Temple and Schur bounds for Fe₅ as a sulfide-bridged cubane with a dangling site

Sites 1, 2, 3, 4 are Fe²⁺ (s = 2); site 5 is Fe³⁺ (s = 5/2). H = Σ J Sᵢ·Sⱼ over 7 bonds (model values, cm⁻¹):
J = 150 on 1–2, 1–3, 2–3, 4–5
J = 55 on 3–4
J = 50 on 1–4, 2–4
Bound E(S), the lowest energy of total spin S, and find the ground state's spin.

Bounds are rounded outwards (lower ones down, upper ones up), and the terms of Schur's sum are rounded up. Errors and differences come from the printed numbers.

With S(…) summing spins, H is H₀ = 150 S₁·S₃ + 150 S(1,3)·S₂ + 55 S(1,2,3,5)·S₄ plus V = −5 S₁·S₄ − 5 S₂·S₄ + 95 S₄·S₅. If S(1,3), S(1,2,3) and S(1,2,3,5) have spins a, b and c, H₀ has Kambe's levels ε = 75 b(b+1) − 27.5 c(c+1) + 27.5 S(S+1) − 1515. Piece by piece,
  −5 S₁·S₄ ≥ −5×2×2 = −20
  −5 S₂·S₄ ≥ −5×2×2 = −20
  95 S₄·S₅ ≥ −95×2×(5/2 + 1) = −665
So V ≥ −20 − 20 − 665 = −705.

By Weyl, a sector's nth level is at least its nth ε − 705; ρ is this bound for n = 2. Its first Kambe state has ⟨H⟩ = η ≥ E, where each bond of V adds J × projection factors × the dot product of the groups it joins. V's squared elements w to other states follow from 6j symbols, and only nonzero ones are listed. Temple gives E ≥ η − Σw/(ρ − η) if η < ρ. The Schur complement gives E ≥ L if L < ρ and Σ w/(ε − 705 − L) ≤ η − L.

S = 1/2, 33 multiplets: (a, b, c) = (2, 0, 5/2) at ε = −1735, (1, 1, 5/2) at −1585, (2, 1, 5/2) at −1585, (3, 1, 5/2) at −1585, …
  η = −1735 + 0 + 0 + 95×(−7) = −2400, and ρ = −2290.
  To (1, 1, 5/2) at −1585: w = 5²×98/25 = 98
  To (2, 1, 5/2) at −1585: w = (−5 + 2×5)²×14/5 = 70
  To (3, 1, 5/2) at −1585: w = 5²×112/25 = 112
  To (1, 1, 3/2) at −1447.5: w = 5²×7/25 = 7
  To (2, 1, 3/2) at −1447.5: w = (−5 + 2×5)²×1/5 = 5
  To (3, 1, 3/2) at −1447.5: w = 5²×8/25 = 8
  Temple: E ≥ −2400 − 300/110 ≥ −2402.73.
  Schur: L = −2402.57 works, as 98/112.57 + 70/112.57 + 112/112.57 + 7/250.07 + 5/250.07 + 8/250.07 ≤ 0.871 + 0.622 + 0.995 + 0.028 + 0.02 + 0.032 = 2.568 ≤ 2.57.

S = 3/2, 60 multiplets: (a, b, c) = (1, 1, 7/2) at ε = −1695, (2, 1, 7/2) at −1695, (3, 1, 7/2) at −1695, (2, 0, 5/2) at −1652.5, …
  η = −1695 − 5×(−1/14)×(−9) − 5×(3/7)×(−9) + 95×(5/7)×(−9) = −32055/14, between −2289.643 and −2289.642. The lowest ε is degenerate, so Weyl's E ≥ −2400 stands.

Diagonalization certifies −2401.2252 ≤ E(1/2) ≤ −2401.2251. Errors from that upper end, relative to η − E ≈ −2400 + 2401.2251 = 1.2251, with Schur and Ritz keeping the lowest Kambe states exactly:
  Weyl: ≥ −2440 (3165%)
  Temple: ≥ −2402.73 (123%)
  1 state: ≥ −2402.57 (110%), ≤ −2400 (100%)
  4 states: ≥ −2401.2272 (0.17%), ≤ −2401.2215 (0.29%)
  7 states: ≥ −2401.2262 (0.090%), ≤ −2401.2237 (0.11%)
Second-order perturbation theory, −2400 − 98/150 − 70/150 − 112/150 − 7/287.5 − 5/287.5 − 8/287.5 ≈ −2401.94, is too low by 58% of η − E.

For other spins Weyl gives E(5/2) ≥ −2262.5 from (1, 1, 7/2), E(7/2) ≥ −2070 from (1, 1, 7/2), E(9/2) ≥ −1822.5 from (1, 1, 7/2), and no less for the rest. So S = 1/2 is lowest, by between −2400 + 2401.2251 = 1.2251 and −2289.642 + 2401.2252 = 111.5832 cm⁻¹.